Resonant atoms and molecules on the ABAB chain at filling 1

Each site of the infinite ABAB chain (sites of two types alternate) holds any number of atoms a and molecules b, with n = n_a + 2n_b. An A site (1/2 of all) has 2 neighbours, and a B site has 2 neighbours.
H = −Σ_⟨ij⟩ K_ij + Σ u_i, with K_ij = a_i†a_j + ½b_i†b_j + h.c. and u = 4n(n − 1) + 4n_b − 2(b†a² + h.c.), to which B sites add 4n.
Bound e, the lowest energy per site at mean density ⟨n⟩ = 1.

Bounds and percentage ranges are rounded outwards (lower ends down, upper ends up). Gaps and other percentages come from the printed numbers.

Anderson's bound writes H as a sum of overlapping cluster Hamiltonians h, each at least its lowest level. A chemical potential handles the density: replacing u by v = u − 3n shifts e by −3. Each h conserves N = Σ n, so small N can be diagonalized (levels at or near the minimum are rounded down, to certified floors). For the tail of large N, h is bounded by a sum of one-site floors, since ±K_ij ≤ n_i + n_j, and b†a² + h.c. ≤ 4n_b + ¼n_a(n_a − 1) gives u ≥ −(11/2)n + (7/2)n² before the shift on B.
A bond, from A to B, has h = −K₁₂ + ½v₁ + ½v₂. On |0, b⟩, |0, a²⟩, |b, 0⟩, |a, a⟩, |a², 0⟩ it is [7, −√2, −1/2, 0, 0; −√2, 5, 0, −√2, 0; −1/2, 0, 3, 0, −√2; 0, −√2, 0, −1, −√2; 0, 0, −√2, −√2, 1]. For N = 0…4 the lowest levels are 0, −1.914, −2.0515, −0.596, 2.673. For whole n the floor is 1.75n² − 5.25n ≥ 5n − 15 on A and 1.75n² − 3.25n ≥ 5n − 9.5 on B, so h ≥ 5N − 24.5, which is at least 0.5 from N = 5 on. So e ≥ 3 − 2.0515 ≥ 0.948.

For the star of bonds around an A site, let h be 0.74u − 2.95n at the centre, plus the mean of 0.54u − 1.89n − 1.3K over its 2 neighbours. For N = 0…7 the lowest levels are 0, −3.203, −3.717, −3.732, −2.868, −1.233, 1.115, 4.46. For whole n the floor is 2.59n² − 8.32n ≥ 4n − 14.28 on the centre and 0.945n² − 2n ≥ 4n − 9.495 on each of 2 tips, so h ≥ 4N − 33.27, which is at least −1.27 from N = 8 on.
For the star of bonds around a B site, let h be 0.46u − 2.34n at the centre, plus the mean of 0.26u − 1.28n − 0.7K over its 2 neighbours. For N = 0…8 the lowest levels are 0, −1.07, −1.847, −2.335, −2.322, −2.013, −1.162, 0.037, 1.697. For whole n the floor is 1.61n² − 3.73n ≥ 1.4n − 3.82 on the centre and 0.455n² − 1.705n ≥ 1.4n − 5.22 on each of 2 tips, so h ≥ 1.4N − 14.26, which is at least −1.66 from N = 9 on.
The stars add up to H with u replaced by u − 4.23n, so e ≥ 4.23 + 1/2 × (−3.732) + 1/2 × (−2.335) ≥ 1.196.

Trial states bound e from above. The best Gutzwiller product of one-site states that was found has probabilities P(0), P(1), … ≈ 0.037, 0.695, 0.260, 0.008, <0.001, … with |⟨a⟩| = 0.81 and |⟨b⟩| = 0.06 on A, and 0.296, 0.648, 0.055, 0.001, <0.001, … with |⟨a⟩| = 0.71 and |⟨b⟩| = 0.04 on B. From its unrounded amplitudes, on-site energy 2.6824 and hopping −1.1502 give e ≤ 1.533. Products of clusters of 2 sites, holding 1/2 of the bonds, give 1.458. A pair gas starts from n = 1 everywhere, each site in its lowest state, with energy 2. Exciting a bond to the normalized first-order correction to its two sites costs Δ = 3.165, with matrix element τ = 1.631. Let ψ be the square root of a distribution that excites disjoint bonds with weight y² each, y = 0.34. As ψ ≥ 0 and no off-diagonal element of H is positive, other hops can be dropped, and a bond that is excited with probability w adds at most w(Δ − 2τ/y). The monomer–dimer recursion gives w ≥ 0.08651. With 1 bond per site that adds at most −0.556, so e ≤ 1.444. Matrix-product states of bond dimension 2, 4, 8 and 12 give 1.387, 1.318, 1.313 and 1.312.

In the table, a cluster's bonds first have equal weights within a class, each with its share of its ends. Then each u, n and bond gets its own weight. The chemical potential is optimized for every entry. Sectors up to the listed N are certified one by one, on symmetric states, which hold the lowest level by Perron–Frobenius. Gaps from the reweighted bounds to 1.312 are relative to T = 1.20, the size of the hopping energy in the matrix-product state.
clusters | sites | N ≤ | states in the largest sector | e ≥ (equal) | e ≥ (reweighted) | gap | seconds
bonds | 2 | 18 | 385 | 0.948 | 0.948 | 30% | 0.5
stars | 3, 3 | 8 | 158 | 1.151 | 1.199 | 9.4% | 0.5
4 consecutive sites | 4 | 13 | 10032 | 1.200 | 1.231 | 6.8% | 3
5 consecutive sites | 5, 5 | 16 | 82109 | 1.230 | 1.272 | 3.3% | 68

Once averaged over the lattice's symmetries, a state has the same ⟨n⟩, ⟨u⟩ and ⟨K⟩ throughout each class, and reweighting exploits that. The optimum of the equally weighted 5 consecutive sites has these uncertified averages (leaving out a cluster whose bonds' best weights are nearly 0, where any missing share lies):
part | averages | its best share of the class's u or K
α: 2 B sites of degree 1 | ⟨n⟩ = 0.86, ⟨u⟩ = 3.74 | 0.20
β: 2 A sites of degree 2 | ⟨n⟩ = 1.22, ⟨u⟩ = 1.76 | 0.98
γ: 1 B site of degree 2 | ⟨n⟩ = 0.83, ⟨u⟩ = 3.64 | 0.78
2 bonds α–β | ⟨K⟩ = 1.43 | 0.30
2 bonds β–γ | ⟨K⟩ = 1.25 | 0.68
After reweighting, ⟨u⟩ = 3.53 on B sites, ⟨u⟩ = 1.57 on A sites and ⟨K⟩ = 1.28 on bonds. Leaving the weights of n, of u or of the bonds unoptimized gives 1.258, 1.257 or 1.253. With all weights free, also making equivalent sites agree on every P(n) up to n = 4 gives 1.273. Thus 1.273 ≤ e ≤ 1.312, and the Gutzwiller bound is too high by 18% to 22% of T.

With the hopping scaled by s, using reweighted 4 consecutive sites:
s | e ≥ | Gutzwiller e ≤
1/4 | 1.945 | 2.000
1/2 | 1.786 | 1.973
3/4 | 1.539 | 1.793
5/4 | 0.883 | 1.225
3/2 | 0.508 | 0.885
2 | −0.299 | 0.139
As e is concave in s, the true hopping energy at s = 1 is at least (0.508 − 1.312)/0.5 = −1.608 and at most (1.312 − 1.786)/0.5 = −0.948.